Li₃Be¹¹⁺ as a chain with a short middle bond: a lower bound from the local energy of a Jastrow function, built term by term from a shortlist

Two electrons move around these fixed nuclei, with positions (x, y, z) in bohr:
  1: charge 4 at (0, 0, −0.804)
  2: charge 3 at (0, 0, −0.024)
  3: charge 3 at (0, 0, 0.576)
  4: charge 3 at (0, 0, 1.356)
E is the ground-state energy. In atomic units, without the constant repulsion between the nuclei, H = −∇²/2 + V, where ∇ acts on the coordinates of both electrons, u is the distance between them, and V is 1/u plus the sum over electrons and nuclei of −(charge)/(distance). Write Δ for ∇².
A variational calculation with many Gaussians gives −33.221, a little above E (computed). The task is to prove a lower bound without a basis set.

Terms that are alike share a coefficient, and are written as sums:
  Σ is over all the nuclei
  Σ_A is over nucleus 1
  Σ_B is over nucleus 2
  Σ_C is over nucleus 3
  Σ_D is over nucleus 4
  Σ_K is over the pair (2, 3), 0.60 apart
  Σ_L is over the pair (1, 2), 0.78 apart
Inside a sum, a is an electron's distance from the first nucleus and b from the second. So |∇a| = 1 and Δa = 2/a, and c = ∇a·∇b is the cosine of the angle between the directions to the two nuclei. Also r² = x² + y² + z². A term for one electron stands for its sum over both.
Terms for both electrons depend on u and, inside a sum, on the electrons' distances a₁ and a₂ from the nucleus, on Hylleraas's coordinates s = a₁ + a₂ and t = a₁ − a₂, and on the scalar product h of their positions measured from it. In those terms p = a₁a₂, and c is instead h/p, the cosine of the angle between the electrons. Then
  |∇s|² = 2, |∇t|² = 2, |∇u|² = 2, |∇h|² = (s² + t²)/2, ∇s·∇t = 0, ∇s·∇u = s(1 − c)/u, ∇s·∇h = sc, ∇t·∇u = t(1 + c)/u, ∇t·∇h = −tc, ∇u·∇h = −u, Δs = 2s/p, Δt = −2t/p, Δu = 4/u, Δh = 0.

The local energy of φ = exp(−S) is
  W = Hφ/φ = V + ΔS/2 − |∇S|²/2.
For any state ψ, integration by parts gives ⟨ψ|H − W|ψ⟩ = ∫|∇ψ − ψ∇φ/φ|²/2 ≥ 0, so E ≥ inf W (Barta's inequality). Here S must be finite inside the region. It may have cusps, but no kink across a surface, which would add a delta function to W. W is concave in the coefficients of S, so optimizing them is a convex problem with one constraint for each configuration, and only a few constraints are active. Adding a multiple of f to S changes W at the rate Δf/2 − ∇S·∇f. It can raise the best bound by at most its coefficient times the sum of these rates, weighted by the active constraints' Lagrange multipliers. Limits are for ε → 0⁺. Where W diverges, the constraint is that its leading coefficient is not negative, and the rates are those of that coefficient. The rates use the printed coefficients. Multipliers and optimized values are only computed. The multipliers add up to 1, apart from those where W diverges, and negligible ones are left out. “Proved” means that W ≥ the bound was verified for all configurations by interval arithmetic on boxes, with 1/r as a coordinate far away, and with each pole bounded through its coefficient. In six dimensions that is costly, so only the last S is proved. To keep it affordable, the optimization holds the coefficient of each pole at a nucleus above 0.048, and that of 1/u above 0.15. The proved bound is rounded down, and the gaps and the final percentage come from the printed energies.

Start with S = α Σ_A(a) + β Σ_B(a) + γ Σ_C(a) + δ Σ_D(a), a product of orbitals on all the nuclei. W's poles at the nuclei must not be negative, so α ≥ 4, β ≥ 3, γ ≥ 3 and δ ≥ 3. But far away all the ∇a are parallel, so |∇S|² tends to at least 338, and the best bound is only −169. S needs each cusp only near its own nucleus.

The first new term comes from a scan of logarithms and reciprocals of sums over the nuclei, with constants sized from the charges and the variational calculation. Every candidate in turn is added, with all the coefficients roughly optimized, and one is picked by how much of the gap to the computed E it closes, with a penalty for its length. The other candidates shown are sampled afterwards, favouring those that gain, but leaving out any that beat it or nearly tie.

Round 1. About 220 candidates are tried for a term ηf, including these:
  f = ln(Σ(1/(0.5 + a²))), for which, with m for the sum, ∇m = Σ((−2a/(0.5 + a²)²)∇a), Δm = Σ(8a²/(0.5 + a²)³ − 6/(0.5 + a²)²) and Δf = Δm/m − |∇m|²/m².
  f = ln(Σ(1/(2 + a)⁴)), for which, with m for the sum, ∇m = Σ((−4/(2 + a)⁵)∇a), Δm = Σ(20/(2 + a)⁶ − 8/(a(2 + a)⁵)) and Δf = Δm/m − |∇m|²/m².
  f = ln(1.5 Σ_A(exp(−5a)) + Σ_B(exp(−5a)) + Σ_C(exp(−5a)) + Σ_D(exp(−5a))).
  f = ln(Σ(exp(−3a))), for which, with m for the sum, ∇m = Σ((−3 exp(−3a))∇a), Δm = Σ((9 − 6/a) exp(−3a)) and Δf = Δm/m − |∇m|²/m².
  f = ln(Σ_A(exp(−5a)) + 1.5 Σ_B(exp(−5a)) + Σ_C(exp(−5a)) + Σ_D(exp(−5a))).
With all the coefficients optimized again:
  f | best η | bound
  ln(Σ(1/(0.5 + a²))) | no gain (meaning under about 1% of what is left to gain)
  ln(Σ(1/(2 + a)⁴)) | −3.3 | −36.8
  ln(1.5 Σ_A(exp(−5a)) + Σ_B(exp(−5a)) + Σ_C(exp(−5a)) + Σ_D(exp(−5a))) | −0.65 | −38.1
  ln(Σ(exp(−3a))) | −1.3 | −35.0
  ln(Σ_A(exp(−5a)) + 1.5 Σ_B(exp(−5a)) + Σ_C(exp(−5a)) + Σ_D(exp(−5a))) | −0.65 | −38.0
Keep ln(Σ(exp(−3a))), so that S = α Σ_A(a) + β Σ_B(a) + γ Σ_C(a) + δ Σ_D(a) + η ln(Σ(exp(−3a))).
Refined further, the optimum has η ≈ −1.34, δ ≈ 0.0779, γ ≈ 0.365, β ≈ −0.0459 and α ≈ 0.459, and before rounding gives inf W ≈ −35.06 (computed), which leaves a gap of 1.8 to the computed E.
At the optimum, the active constraints are:
  (1) electron 1 at (0.2, 0, 0.11), 0.24 from nucleus 2; electron 2 at (−0.38, 0, 0.6), 0.38 from nucleus 3; u ≈ 0.76: multiplier 0.47
  (2) electron 1 at (0.33, 0, 0.17), 0.38 from nucleus 2; electron 2 at (−0.32, 0, 0.17), 0.37 from nucleus 2; u ≈ 0.65: multiplier 0.3
  (3) electron 1 at (0, 0, −0.94), 0.14 from nucleus 1; electron 2 at (0.03, 0, 0.19), 0.22 from nucleus 2; u ≈ 1.1: multiplier 0.23

Later terms often gain nothing until others are there, so a larger search, which is not shown, first makes a shortlist. From about 400 simple terms, sized in the same way, it adds many to S, picking each to reduce the mean square of W's shortfall below a goal near the computed E. It then drops the least useful of them until 10 are left, and repeats the adding and dropping twice more.
The later rounds go back to the S of round 1, and only decide in what order to add these terms, and when to stop. Each optimizes roughly with every unused one, then fully with the three that look best, and keeps the best of those. Their pairs are tried too, and the best pair is kept instead if it does clearly better and none of the three gains much alone. Only then are the pairs shown, without near-ties. A few other terms are drawn at random for comparison. They are never kept, and are left out if they nearly tie with the best of the three, or beat it.

Round 2. The shortlist has 10 candidates for a term ζf, and these look best:
  f = u, Δf = 4/u.
  f = Σ_K(ab/(0.1 + a + b)), Δf = Σ_K(2a/(b(0.1 + a + b)) + 2b/(a(0.1 + a + b)) + 2c/(0.1 + a + b) − 2a(2 + c)/(0.1 + a + b)² − 2b(2 + c)/(0.1 + a + b)² + 4ab(1 + c)/(0.1 + a + b)³).
  f = Σ_C(1/(0.1 + a²)), Δf = Σ_C(8a²/(0.1 + a²)³ − 6/(0.1 + a²)²).
Others, for comparison:
  f = Σ_B(u²/(0.3 + s)), Δf = Σ_B(12/(0.3 + s) − 4s(1 − c)/(0.3 + s)² − 2su²/(p(0.3 + s)²) + 4u²/(0.3 + s)³).
  f = ln(Σ_A(exp(−5a)) + 0.1 Σ_B(exp(−5a)) + Σ_C(exp(−5a)) + Σ_D(exp(−5a))).
  f = Σ(1/((0.2 + a₁²)(0.2 + a₂²))).
  f = Σ_K(ln(0.03 + (a − b)²)), Δf = Σ_K(4(a − b)/(a(0.03 + (a − b)²)) − 4(a − b)/(b(0.03 + (a − b)²)) + 4(1 − c)/(0.03 + (a − b)²) + 8(a − b)²(c − 1)/(0.03 + (a − b)²)²).
With all the coefficients optimized again:
  f | rates at (1), (2), (3) | weighted sum | best ζ | bound
  u | −2.5, −3.3, −4.1 | −3.1 | −0.11 | −34.80
  Σ_K(ab/(0.1 + a + b)) | −0.77, −0.99, −1.6 | −1.0 | −0.37 | −34.82
  Σ_C(1/(0.1 + a²)) | 41, 27, −18 | 23 | 0.017 | −34.78
  Σ_B(u²/(0.3 + s)) | −2.1, −3.3, −6.3 | −3.4 | −0.088 | −34.86
  ln(Σ_A(exp(−5a)) + 0.1 Σ_B(exp(−5a)) + Σ_C(exp(−5a)) + Σ_D(exp(−5a))) | 7.5, 9.1, −21 | 1.4 | no gain
  Σ(1/((0.2 + a₁²)(0.2 + a₂²))) | 39, 68, −9.4 | 37 | 0.0072 | −34.88
  Σ_K(ln(0.03 + (a − b)²)) | −14, 17, −1.1 | −1.7 | no gain
Keep Σ_C(1/(0.1 + a²)), so that S = α Σ_A(a) + β Σ_B(a) + γ Σ_C(a) + δ Σ_D(a) + η ln(Σ(exp(−3a))) + ζ Σ_C(1/(0.1 + a²)).
Refined further, the optimum has ζ ≈ 0.0185, η ≈ −1.39, δ ≈ −0.125, γ ≈ 0.69, β ≈ −0.208 and α ≈ 0.388, and before rounding gives inf W ≈ −34.78 (computed), which leaves a gap of 1.6.
At the optimum, the active constraints are:
  (1) electron 1 at (0.36, 0, 0.1), 0.38 from nucleus 2; electron 2 at (−0.36, 0, 0.1), 0.38 from nucleus 2; u ≈ 0.72: multiplier 0.52
  (2) electron 1 at (0, 0, −0.98), 0.18 from nucleus 1; electron 2 at (0, 0, 0.2), 0.22 from nucleus 2; u ≈ 1.2: multiplier 0.19
  (3) electron 1 at (−0.03, 0, 0.75), 0.18 from nucleus 3; electron 2 at (0.21, 0, −0.12), 0.23 from nucleus 2; u ≈ 0.90: multiplier 0.18
  (4) electron 1 at (−0.06, 0, 0.24), 0.27 from nucleus 2; electron 2 at (0.29, 0, −0.36), 0.44 from nucleus 2; u ≈ 0.69: multiplier 0.11
  (5) electron 1 at (ε, 0, −0.024), on nucleus 2; electron 2 at (0.86, 0, 0.69), 0.87 from nucleus 3; u ≈ 1.1: εW → β − 2.35η − 3 (to three digits), multiplier 0.46

Round 3. The shortlist has nine candidates for a term κf, and these look best:
  f = Σ(h/(0.5 + s)), Δf = Σ(−2hs/(p(0.5 + s)²) − 2sc/(0.5 + s)² + 4h/(0.5 + s)³).
  f = ln(Σ_A(exp(−3a)) + 10 Σ_B(exp(−3a)) + Σ_C(exp(−3a)) + Σ_D(exp(−3a))).
  f = u.
Another, for comparison:
  f = ln(Σ_A(exp(−3a)) + 30 Σ_B(exp(−3a)) + Σ_C(exp(−3a)) + Σ_D(exp(−3a))).
With all the coefficients optimized again:
  f | rates at (1), (2), (3), (4), (5) | weighted sum | best κ | bound
  Σ(h/(0.5 + s)) | 5.2, 3.8, 4.3, 0.77, 0 | 4.3 | 0.053 | −34.61
  ln(Σ_A(exp(−3a)) + 10 Σ_B(exp(−3a)) + Σ_C(exp(−3a)) + Σ_D(exp(−3a))) | 4.4, −5.2, −1.9, −7.6, −2.9 | −1.2 | −0.26 | −34.60
  u | −4.1, −4.0, −3.0, 0.27, 0 | −3.4 | −0.092 | −34.53
  ln(Σ_A(exp(−3a)) + 30 Σ_B(exp(−3a)) + Σ_C(exp(−3a)) + Σ_D(exp(−3a))) | 4.0, −2.5, 0.44, −8.9, −3.0 | −0.67 | −0.41 | −34.63
Keep u, so that S = α Σ_A(a) + β Σ_B(a) + γ Σ_C(a) + δ Σ_D(a) + η ln(Σ(exp(−3a))) + ζ Σ_C(1/(0.1 + a²)) + κu.
Refined further, the optimum has κ ≈ −0.0932, ζ ≈ 0.0157, η ≈ −1.38, δ ≈ −0.0891, γ ≈ 0.664, β ≈ −0.111 and α ≈ 0.392, and before rounding gives inf W ≈ −34.53 (computed), which leaves a gap of 1.3.
At the optimum, the active constraints are:
  (1) electron 1 at (0.23, 0, 0), 0.23 from nucleus 2; electron 2 at (0.52, 0, 0.64), 0.52 from nucleus 3; u ≈ 0.70: multiplier 0.382
  (2) electron 1 at (0, 0, −0.97), 0.17 from nucleus 1; electron 2 at (0, 0, 0.24), 0.26 from nucleus 2; u ≈ 1.2: multiplier 0.21
  (3) electron 1 at (0.03, 0, 0.27), 0.30 from nucleus 2; electron 2 at (0.29, 0, −0.38), 0.46 from nucleus 2; u ≈ 0.70: multiplier 0.2
  (4) electron 1 at (0.07, 0, 0.76), 0.20 from nucleus 3; electron 2 at (0.27, 0, −0.02), 0.27 from nucleus 2; u ≈ 0.81: multiplier 0.2
  (5) electron 1 at (−0.38, 0, 0.11), 0.40 from nucleus 2; electron 2 at (0.38, 0, 0.11), 0.40 from nucleus 2; u ≈ 0.76: multiplier 0.008

Round 4. The shortlist has eight candidates for a term νf, and these look best:
  f = ln(Σ_A(exp(−3a)) + Σ_B(exp(−3a)) + Σ_C(exp(−3a)) + 0.2 Σ_D(exp(−3a))).
  f = Σ_K(ab/(0.1 + a + b)).
  f = Σ(h/(0.5 + s)).
Others, for comparison:
  f = ln(Σ_A(exp(−8a)) + 10 Σ_B(exp(−8a)) + Σ_C(exp(−8a)) + Σ_D(exp(−8a))).
  f = ln(Σ(exp(−5a))), for which, with m for the sum, ∇m = Σ((−5 exp(−5a))∇a), Δm = Σ((25 − 10/a) exp(−5a)) and Δf = Δm/m − |∇m|²/m².
  f = Σ_L(a/(0.3 + b)), Δf = Σ_L(2/(a(0.3 + b)) − 2a/(b(0.3 + b)²) − 2c/(0.3 + b)² + 2a/(0.3 + b)³).
  f = Σ(1/((0.2 + a₁²)(0.2 + a₂²))).
With all the coefficients optimized again:
  f | rates at (1), (2), (3), (4), (5) | weighted sum | best ν | bound
  ln(Σ_A(exp(−3a)) + Σ_B(exp(−3a)) + Σ_C(exp(−3a)) + 0.2 Σ_D(exp(−3a))) | 6.2, −7.2, −3.2, −2.5, 7.4 | −0.22 | −0.64 | −34.44
  Σ_K(ab/(0.1 + a + b)) | −1.2, −1.8, 0.091, 0.50, −1.4 | −0.73 | −0.21 | −34.43
  Σ(h/(0.5 + s)) | −5.0, 3.2, −1.1, 0.82, 5.5 | −1.3 | −0.14 | −34.40
  ln(Σ_A(exp(−8a)) + 10 Σ_B(exp(−8a)) + Σ_C(exp(−8a)) + Σ_D(exp(−8a))) | 14, −30, −13, −11, 14 | −5.6 | −0.014 | −34.49
  ln(Σ(exp(−5a))) | 10, −9.8, 2.1, −4.0, 14 | 1.5 | 0.036 | −34.50
  Σ_L(a/(0.3 + b)) | 3.49, −6.86, −3.49, 4.01, 5.30 | 0.039 | no gain
  Σ(1/((0.2 + a₁²)(0.2 + a₂²))) | 54, −2.9, −39, 13, 90 | 16 | 0.0014 | −34.52
Some pairs, as νf + τg:
  f | g | best ν, τ | bound
  Σ(h/(0.5 + s)) | Σ_K(ab/(0.1 + a + b)) | −0.14, −0.19 | −34.32
  Σ_K(ab/(0.1 + a + b)) | ln(Σ_A(exp(−3a)) + Σ_B(exp(−3a)) + Σ_C(exp(−3a)) + 0.2 Σ_D(exp(−3a))) | −0.50, −1.1 | −34.14
  Σ(h/(0.5 + s)) | ln(Σ_A(exp(−3a)) + Σ_B(exp(−3a)) + Σ_C(exp(−3a)) + 0.2 Σ_D(exp(−3a))) | −0.15, −0.70 | −34.27
Keep Σ_K(ab/(0.1 + a + b)) and ln(Σ_A(exp(−3a)) + Σ_B(exp(−3a)) + Σ_C(exp(−3a)) + 0.2 Σ_D(exp(−3a))), so that S = α Σ_A(a) + β Σ_B(a) + γ Σ_C(a) + δ Σ_D(a) + η ln(Σ(exp(−3a))) + ζ Σ_C(1/(0.1 + a²)) + κu + ν Σ_K(ab/(0.1 + a + b)) + τ ln(Σ_A(exp(−3a)) + Σ_B(exp(−3a)) + Σ_C(exp(−3a)) + 0.2 Σ_D(exp(−3a))).
Refined further, the optimum has τ ≈ −1.13, ν ≈ −0.507, κ ≈ −0.0919, ζ ≈ 0.0136, η ≈ −0.264, δ ≈ 0.184, γ ≈ 0.344, β ≈ 0.191 and α ≈ 0.377, and before rounding gives inf W ≈ −34.14 (computed), which leaves a gap of 0.92.
At the optimum, the active constraints with the largest multipliers, apart from those where W diverges, are:
  (1) electron 1 at (0.26, 0, 0.26), 0.39 from nucleus 2; electron 2 at (0.28, 0, −0.5), 0.41 from nucleus 1; u ≈ 0.76: multiplier 0.55
  (2) electron 1 at (0.06, 0, −0.98), 0.19 from nucleus 1; electron 2 at (0.31, 0, 0.16), 0.36 from nucleus 2; u ≈ 1.2: multiplier 0.19
  (3) electron 1 at (0.08, 0, 0.69), 0.14 from nucleus 3; electron 2 at (0.31, 0, −0.24), 0.38 from nucleus 2; u ≈ 0.96: multiplier 0.1
  (4) electron 1 at (0.05, 0, 1.47), 0.12 from nucleus 4; electron 2 at (0.29, 0, 0.09), 0.31 from nucleus 2; u ≈ 1.4: multiplier 0.04

Round 5. The shortlist has six candidates for a term ξf, and these look best:
  f = Σ(h/(0.5 + s)).
  f = Σ_L(ln(0.03 + ab)), Δf = Σ_L(2a/(b(0.03 + ab)) + 2b/(a(0.03 + ab)) + 2c/(0.03 + ab) − a²/(0.03 + ab)² − b²/(0.03 + ab)² − 2abc/(0.03 + ab)²).
  f = ln(Σ_A(exp(−3a)) + 10 Σ_B(exp(−3a)) + Σ_C(exp(−3a)) + Σ_D(exp(−3a))).
Others, for comparison:
  f = Σ_K(1/(a + b)), Δf = Σ_K(−2/(a(a + b)²) − 2/(b(a + b)²) + 4(1 + c)/(a + b)³).
  f = Σ_B(t²/(1 + u)²), Δf = Σ_B(4/(1 + u)² − 4t²/(p(1 + u)²) − 8t²(2 + c)/(u(1 + u)³) + 12t²/(1 + u)⁴).
  f = Σ_A(h²/(2 + s)⁴), Δf = Σ_A((s² + t²)/(2 + s)⁴ − 8h²s/(p(2 + s)⁵) − 16hsc/(2 + s)⁵ + 40h²/(2 + s)⁶).
With all the coefficients optimized again:
  f | best ξ | bound
  Σ(h/(0.5 + s)) | −0.12 | −34.07
  Σ_L(ln(0.03 + ab)) | 0.0050 | −34.10
  ln(Σ_A(exp(−3a)) + 10 Σ_B(exp(−3a)) + Σ_C(exp(−3a)) + Σ_D(exp(−3a))) | −0.067 | −34.11
  Σ_K(1/(a + b)) | no gain
  Σ_B(t²/(1 + u)²) | no gain
  Σ_A(h²/(2 + s)⁴) | no gain
Some pairs, as ξf + θg:
  f | g | best ξ, θ | bound
  Σ(h/(0.5 + s)) | ln(Σ_A(exp(−3a)) + 10 Σ_B(exp(−3a)) + Σ_C(exp(−3a)) + Σ_D(exp(−3a))) | −0.14, −0.10 | −34.00
  Σ_L(ln(0.03 + ab)) | ln(Σ_A(exp(−3a)) + 10 Σ_B(exp(−3a)) + Σ_C(exp(−3a)) + Σ_D(exp(−3a))) | 0.0052, −0.064 | −34.07
  Σ(h/(0.5 + s)) | Σ_L(ln(0.03 + ab)) | −0.11, 0.0051 | −34.03
Keep Σ(h/(0.5 + s)) and ln(Σ_A(exp(−3a)) + 10 Σ_B(exp(−3a)) + Σ_C(exp(−3a)) + Σ_D(exp(−3a))), so that S = α Σ_A(a) + β Σ_B(a) + γ Σ_C(a) + δ Σ_D(a) + η ln(Σ(exp(−3a))) + ζ Σ_C(1/(0.1 + a²)) + κu + ν Σ_K(ab/(0.1 + a + b)) + τ ln(Σ_A(exp(−3a)) + Σ_B(exp(−3a)) + Σ_C(exp(−3a)) + 0.2 Σ_D(exp(−3a))) + ξ Σ(h/(0.5 + s)) + θ ln(Σ_A(exp(−3a)) + 10 Σ_B(exp(−3a)) + Σ_C(exp(−3a)) + Σ_D(exp(−3a))).
Refined further, the optimum has θ ≈ −0.101, ξ ≈ −0.144, τ ≈ −1.08, ν ≈ −0.452, κ ≈ −0.333, ζ ≈ 0.0116, η ≈ −0.219, δ ≈ 0.255, γ ≈ 0.374, β ≈ 0.0583 and α ≈ 0.482, and before rounding gives inf W ≈ −34 (computed), which leaves a gap of 0.78.
At the optimum, the active constraints with the largest multipliers, apart from those where W diverges, are:
  (1) electron 1 at (0.245, 0, −0.615), 0.31 from nucleus 1; electron 2 at (0.287, 0, 0.205), 0.37 from nucleus 2; u ≈ 0.82: multiplier 0.62
  (2) electron 1 at (−0.09, 0, −0.97), 0.19 from nucleus 1; electron 2 at (0.38, 0, 0.91), 0.51 from nucleus 3; u ≈ 1.9: multiplier 0.1
  (3) electron 1 at (0.13, 0, 0.64), 0.14 from nucleus 3; electron 2 at (−0.06, 0, −0.98), 0.19 from nucleus 1; u ≈ 1.6: multiplier 0.1
  (4) electron 1 at (−0.11, 0, −0.96), 0.19 from nucleus 1; electron 2 at (0.28, 0, 0.25), 0.39 from nucleus 2; u ≈ 1.3: multiplier 0.07

Round 6. The shortlist has four candidates for a term ωf, and these look best:
  f = Σ(h²/(0.3 + s)⁴), Δf = Σ((s² + t²)/(0.3 + s)⁴ − 8h²s/(p(0.3 + s)⁵) − 16hsc/(0.3 + s)⁵ + 40h²/(0.3 + s)⁶).
  f = Σ_A(t⁴/(0.3 + s)⁴), Δf = Σ_A(24t²/(0.3 + s)⁴ − 8t⁴/(p(0.3 + s)⁴) − 8st⁴/(p(0.3 + s)⁵) + 40t⁴/(0.3 + s)⁶).
  f = Σ_L(ln(0.03 + ab)).
Others, for comparison:
  f = Σ_A(u²/(2 + s)²), Δf = Σ_A(12/(2 + s)² − 8s(1 − c)/(2 + s)³ − 4su²/(p(2 + s)³) + 12u²/(2 + s)⁴).
  f = Σ_B(t²u/(0.3 + s)³), Δf = Σ_B(4t²(2 + c)/(u(0.3 + s)³) + 4u/(0.3 + s)³ − 4t²u/(p(0.3 + s)³) + 6st²(c − 1)/(u(0.3 + s)⁴) − 6st²u/(p(0.3 + s)⁴) + 24t²u/(0.3 + s)⁵).
  f = Σ_K(a/(0.1 + b)), Δf = Σ_K(2/(a(0.1 + b)) − 2a/(b(0.1 + b)²) − 2c/(0.1 + b)² + 2a/(0.1 + b)³).
With all the coefficients optimized again:
  f | best ω | bound
  Σ(h²/(0.3 + s)⁴) | −0.39 | −33.95
  Σ_A(t⁴/(0.3 + s)⁴) | 0.042 | −33.96
  Σ_L(ln(0.03 + ab)) | 0.0045 | −33.96
  Σ_A(u²/(2 + s)²) | no gain
  Σ_B(t²u/(0.3 + s)³) | no gain
  Σ_K(a/(0.1 + b)) | 0.0064 | −33.98
Some pairs, as ωf + σg:
  f | g | best ω, σ | bound
  Σ(h²/(0.3 + s)⁴) | Σ_L(ln(0.03 + ab)) | −0.29, 0.0043 | −33.93
  Σ(h²/(0.3 + s)⁴) | Σ_A(t⁴/(0.3 + s)⁴) | −0.42, 0.046 | −33.92
  Σ_A(t⁴/(0.3 + s)⁴) | Σ_L(ln(0.03 + ab)) | 0.12, 0.0087 | −33.87
Keep Σ_A(t⁴/(0.3 + s)⁴) and Σ_L(ln(0.03 + ab)), so that S = α Σ_A(a) + β Σ_B(a) + γ Σ_C(a) + δ Σ_D(a) + η ln(Σ(exp(−3a))) + ζ Σ_C(1/(0.1 + a²)) + κu + ν Σ_K(ab/(0.1 + a + b)) + τ ln(Σ_A(exp(−3a)) + Σ_B(exp(−3a)) + Σ_C(exp(−3a)) + 0.2 Σ_D(exp(−3a))) + ξ Σ(h/(0.5 + s)) + θ ln(Σ_A(exp(−3a)) + 10 Σ_B(exp(−3a)) + Σ_C(exp(−3a)) + Σ_D(exp(−3a))) + ω Σ_A(t⁴/(0.3 + s)⁴) + σ Σ_L(ln(0.03 + ab)).
Refined further, the optimum has σ ≈ 0.00861, ω ≈ 0.119, θ ≈ −0.117, ξ ≈ −0.117, τ ≈ −1.07, ν ≈ −0.613, κ ≈ −0.278, ζ ≈ 0.0065, η ≈ −0.211, δ ≈ 0.365, γ ≈ 0.319, β ≈ 0.0243 and α ≈ 0.561, and before rounding gives inf W ≈ −33.87 (computed), which leaves a gap of 0.65.
At the optimum, the active constraints with the largest multipliers are:
  (1) electron 1 at (0.29, 0, −0.6), 0.35 from nucleus 1; electron 2 at (0.29, 0, 0.22), 0.38 from nucleus 2; u ≈ 0.82: multiplier 0.45
  (2) electron 1 at (0.32, 0, −0.02), 0.32 from nucleus 2; electron 2 at (−0.48, 0, 0.85), 0.55 from nucleus 3; u ≈ 1.2: multiplier 0.18
  (3) electron 1 at (0.12, 0, 0.54), 0.13 from nucleus 3; electron 2 at (0.27, 0, 0.01), 0.27 from nucleus 2; u ≈ 0.55: multiplier 0.13
  (4) electron 1 at (−0.33, 0, −0.8), 0.33 from nucleus 1; electron 2 at (0.29, 0, 0.24), 0.39 from nucleus 2; u ≈ 1.2: multiplier 0.11

Round 7. The shortlist has two candidates for a term λf:
  f = ln(Σ(a)), for which, with m for the sum, ∇m = Σ((1)∇a), Δm = Σ(2/a) and Δf = Δm/m − |∇m|²/m².
  f = Σ(h²/(0.3 + s)⁴).
Others, for comparison:
  f = Σ_A(1/(0.5 + s)), Δf = Σ_A(4/(0.5 + s)³ − 2s/(p(0.5 + s)²)).
  f = ln(Σ_A(exp(−5a)) + Σ_B(exp(−5a)) + 5 Σ_C(exp(−5a)) + Σ_D(exp(−5a))).
  f = z/(0.3 + r²)², Δf = 24r²z/(0.3 + r²)⁴ − 20z/(0.3 + r²)³.
With all the coefficients optimized again:
  f | best λ | bound
  ln(Σ(a)) | −0.37 | −33.81
  Σ(h²/(0.3 + s)⁴) | −0.31 | −33.86
  Σ_A(1/(0.5 + s)) | 0.10 | −33.86
  ln(Σ_A(exp(−5a)) + Σ_B(exp(−5a)) + 5 Σ_C(exp(−5a)) + Σ_D(exp(−5a))) | no gain
  z/(0.3 + r²)² | −0.0061 | −33.86
One pair, as λf + μg:
  f | g | best λ, μ | bound
  ln(Σ(a)) | Σ(h²/(0.3 + s)⁴) | −0.51, −0.34 | −33.77
Keep ln(Σ(a)) and Σ(h²/(0.3 + s)⁴), so that S = α Σ_A(a) + β Σ_B(a) + γ Σ_C(a) + δ Σ_D(a) + η ln(Σ(exp(−3a))) + ζ Σ_C(1/(0.1 + a²)) + κu + ν Σ_K(ab/(0.1 + a + b)) + τ ln(Σ_A(exp(−3a)) + Σ_B(exp(−3a)) + Σ_C(exp(−3a)) + 0.2 Σ_D(exp(−3a))) + ξ Σ(h/(0.5 + s)) + θ ln(Σ_A(exp(−3a)) + 10 Σ_B(exp(−3a)) + Σ_C(exp(−3a)) + Σ_D(exp(−3a))) + ω Σ_A(t⁴/(0.3 + s)⁴) + σ Σ_L(ln(0.03 + ab)) + λ ln(Σ(a)) + μ Σ(h²/(0.3 + s)⁴).
Refined further, the optimum has μ ≈ −0.339, λ ≈ −0.505, σ ≈ 0.00755, ω ≈ 0.127, θ ≈ −0.168, ξ ≈ −0.157, τ ≈ −1.02, ν ≈ −0.72, κ ≈ −0.374, ζ ≈ 0.0059, η ≈ −0.267, δ ≈ 0.372, γ ≈ 0.548, β ≈ 0.162 and α ≈ 0.6, and before rounding gives inf W ≈ −33.77 (computed), which leaves a gap of 0.55.

With the coefficients rounded one at a time, optimizing the rest again, and with room left for the interval arithmetic,
  S = 0.6 Σ_A(a) + 0.15 Σ_B(a) + 0.57 Σ_C(a) + 0.35 Σ_D(a) − 0.29 ln(Σ(exp(−3a))) + 0.007 Σ_C(1/(0.1 + a²)) − 0.36u − 0.7 Σ_K(ab/(0.1 + a + b)) − ln(Σ_A(exp(−3a)) + Σ_B(exp(−3a)) + Σ_C(exp(−3a)) + 0.2 Σ_D(exp(−3a))) − 0.15 Σ(h/(0.5 + s)) − 0.16 ln(Σ_A(exp(−3a)) + 10 Σ_B(exp(−3a)) + Σ_C(exp(−3a)) + Σ_D(exp(−3a))) + 0.13 Σ_A(t⁴/(0.3 + s)⁴) + 0.008 Σ_L(ln(0.03 + ab)) − 0.5 ln(Σ(a)) − 0.3 Σ(h²/(0.3 + s)⁴)
is proved to give E ≥ −33.83. Without the electrons' repulsion the energy would be −34.92 (computed), so the bound recovers about 64% of what the repulsion adds.